Delsarte–Yudin and Cohn–Woo three-point bounds for 71 particles on the sphere S⁵ with the Riesz repulsion 1/r⁶

N = 71 classical particles lie on the unit sphere in ℝ⁶, and r is the chord between two. The energy E sums 1/r⁶ over all 2485 pairs, and E₀ is its minimum.

Bounds are rounded outwards (lower ones down, upper ones up). The percentages that pairs and triples leave or close come from the printed bounds.

With t = x·y = 1 − r²/2, a pair has f(t) = 1/(2 − 2t)³. The zonal polynomials of S⁵ are P₁ = t, P₂ = (6t² − 1)/5, P₃ = (8t³ − 3t)/5, P₄ = (80t⁴ − 48t² + 3)/35, P₅ = (24t⁵ − 20t³ + 3t)/7, P₆ = (112t⁶ − 120t⁴ + 30t² − 1)/21, … By the addition theorem, each structure factor S_k = 1 + (2/71) Σ_pairs P_k(t) is a sum of squares. For h = Σ c_k P_k,
E = 2520.5 c₀ − 35.5 h(1) + Σ_pairs (f − h) + 35.5 Σ_(k≥1) c_k S_k,
so E₀ ≥ 2520.5 c₀ − 35.5 h(1) if h ≤ f and c₁, c₂, … ≥ 0.

Where should h touch f? The uniform moments are ⟨t^j⟩ = 0, 1/6, 0, 1/16, 0, 1/32, … If S₁ to S_m vanished, a particle's 70 partners would have Σ t^j = 71⟨t^j⟩ − 1 = −1, 65/6, −1, 55/16, −1, 39/32, … up to j = m. Rule m, the Gauss or Radau quadrature for these sums, puts w partners at each root t of a polynomial. As f's derivatives are nonnegative, its Hermite interpolant there is an h ≤ f. Each has c_k ≥ 0, and proves E₀ ≥ 35.5 Σ w f. The last column is the rule's own 1 + Σ w P_(m+1)(t), which no real configuration can make negative. All entries are calculated from the unrounded t and w.
m | polynomial | t (w) | f(t) | lower bound | S_(m+1)
1 | 70t + 1 | −0.014 (70) | 0.1198 | 297 | −13
2 | (t + 1)(414t − 59) | −1 (9.61), 0.143 (60.39) | 0.01563, 0.1983 | 430 | −13
3 | 384t² + 30t − 59 | −0.433 (32.8), 0.355 (37.2) | 0.04248, 0.4655 | 664 | −3.9
4 | (t + 1)(472t² − 58t − 59) | −1 (2.21), −0.297 (38.01), 0.420 (29.78) | 0.01563, 0.05724, 0.6416 | 756.7 | −3.1
5 | 352t³ + 120t² − 102t − 15 | −0.676 (10.88), −0.134 (35.45), 0.470 (23.67) | 0.02654, 0.08567, 0.8374 | 821.8 | 0.40
At m = 6 the rule needs w = −0.56 at t = −1. Rule 5 has S₇ = 3.5, S₈ = 1.7, S₉ = −1.0, S₁₀ = 0.81, S₁₁ = 1.6. Imposing S_k ≥ 0 up to k = 20 gives 828.5.

For an explicit h of degree 5, round the nodes to −0.7, −0.7, −0.15, −0.15, 0.45, 0.45 (doubled where h is tangent). Calculated unrounded and shown to 4 decimals, f's divided differences are
order 0: 0.0254, 0.0254, 0.0822, 0.0822, 0.7513, 0.7513
order 1: 0.0449, 0.1032, 0.2144, 1.1152, 4.0981
order 2: 0.106, 0.2022, 1.5013, 4.9715
order 3: 0.1751, 1.1296, 5.7835
order 4: 0.8301, 4.0469
order 5: 2.7972
h = 0.0254 + 0.0449(t + 0.7) + 0.106(t + 0.7)² + 0.1751(t + 0.7)²(t + 0.15) + 0.8301(t + 0.7)²(t + 0.15)² + 2.7972(t + 0.7)²(t + 0.15)²(t − 0.45)
= 0.1169 + 0.2701t + 0.4769t² + 2.0547t³ + 4.3266t⁴ + 2.7972t⁵
= 0.4668 + 1.5651 P₁ + 2.5607 P₂ + 2.7411 P₃ + 1.8929 P₄ + 0.8158 P₅.
Here f − h = (t + 0.7)²(t + 0.15)²(t − 0.45)² f⁽⁶⁾(ξ)/720 ≥ 0, h(1) = 10.0424 and E₀ ≥ 820.

Could real particles follow rule 5? Call its shells A, B, C. The polynomials ℓ_a = Σ ℓ_ak P_k that are 1 on shell a and 0 on the others are 0.1669 − 0.5399 P₁ + 1.3419 P₂, 0.461 − 0.6316 P₁ − 2.5465 P₂, 0.3721 + 1.1716 P₁ + 1.2047 P₂. Sums of their products would be uniform averages, so a pair in shell c, at t, would carry 71 Σ ℓ_ak ℓ_bk P_k(t)/n_k − ℓ_a(1)δ_bc − ℓ_b(1)δ_ac triangles with the other sides a and b, where n_k = 1, 6, 20 counts harmonics. The table uses the unrounded t and ℓ, and takes each triangle on one of its sides.
ab on c | Gram determinant | count
AA on A | −0.99 | −0.064
AB on A | −0.055 | 1.22
AC on A | 0.294 | 8.725
BB on A | 0.482 | 19.923
BC on A | 0.389 | 14.303
CC on A | −0.196 | 0.645
BB on B | 0.941 | 15.781
BC on B | 0.76 | 12.549
CC on B | 0.482 | 6.733
CC on C | 0.546 | 12.295
The count is negative for AA on A. The count is positive, although a negative determinant forbids the triangle, for AB on A and CC on A.

For three distinct particles x, y, z let u = x·y, v = x·z, p = y·z − uv and q = (1 − u²)(1 − v²). The zonal polynomials of the azimuths about x become Q₀ = 1, Q₁ = p, Q₂ = (5p² − q)/4, Q₃ = (7p³ − 3pq)/4, Q₄ = (21p⁴ − 14p²q + q²)/8, Q₅ = (33p⁵ − 30p³q + 5pq²)/8, … Averaged over triples, M_k[i, j] = 69⟨u^i v^j Q_k⟩ + ⟨u^(i+j) (1 − u²)^k⟩ is positive semidefinite, by the same addition theorem, and the Gram determinant requires q ≥ p². A semidefinite program adds this up to total degree D, and interval arithmetic verifies its bound.
D | moments | nearest shells t (w) with w > 0.06, uncertified | lower bound | seconds
10 | 66 | −0.74 (6.1), −0.45 (10.4), −0.08 (30.8), 0.48 (22.7) | no gain | 0.8
12 | 101 | …, −0.44 (10.3), −0.17 (0.5), −0.08 (30.2), 0.48 (22.6), 0.49 (0.1) | no gain | 1.2
14 | 146 | …, −0.37 (7.6), −0.08 (28.7), 0.16 (0.4), 0.48 (22.4), 0.53 (0.2) | 829.3 | 3.8
16 | 203 | …, −0.42 (8.6), −0.17 (12.7), −0.04 (18.4), 0.2 (1), 0.48 (22.1) | 830.8 | 55

The best of 1000 numerical descents has, numerically, 15 kinds of site, with t from −0.892 to 0.599. Its verified energy gives 830.8 ≤ E₀ ≤ 852.3. Pairs alone leave 2.8% of the upper bound. Triples close 0% of that at D = 10, 0% at D = 12, 3.4% at D = 14 and 9.7% at D = 16, leaving 2.5%.

At D = 16 the gain over pairs (uncertified) falls to 90% without q ≥ p², 93% without M₀, 37% without M₁, 25% without M₂, 37% without M₃, 62% without M₄ and 62% without M₅. These tests don't cover the other constraints. S₁ to S₉ are 0, 0.00026, 0, 0.0025, 0, 0.79, 2.9, 1.5, 0.039 in the relaxed optimum (where 0 means under 10⁻⁴) and 0.00013, 0.00058, 0.0066, 0.021, 0.039, 1.1, 2.5, 1.2, 0.41 in the trial. On the trial, the certificate's slack comes from penalized triangles (38%), M₅ (22%), M₄ (14%), M₂ (10%), M₃ (9%) and smaller terms (7%). No pair's slack can exceed the gap, so interval bounds on it show that a ground state has every r ≥ 0.5.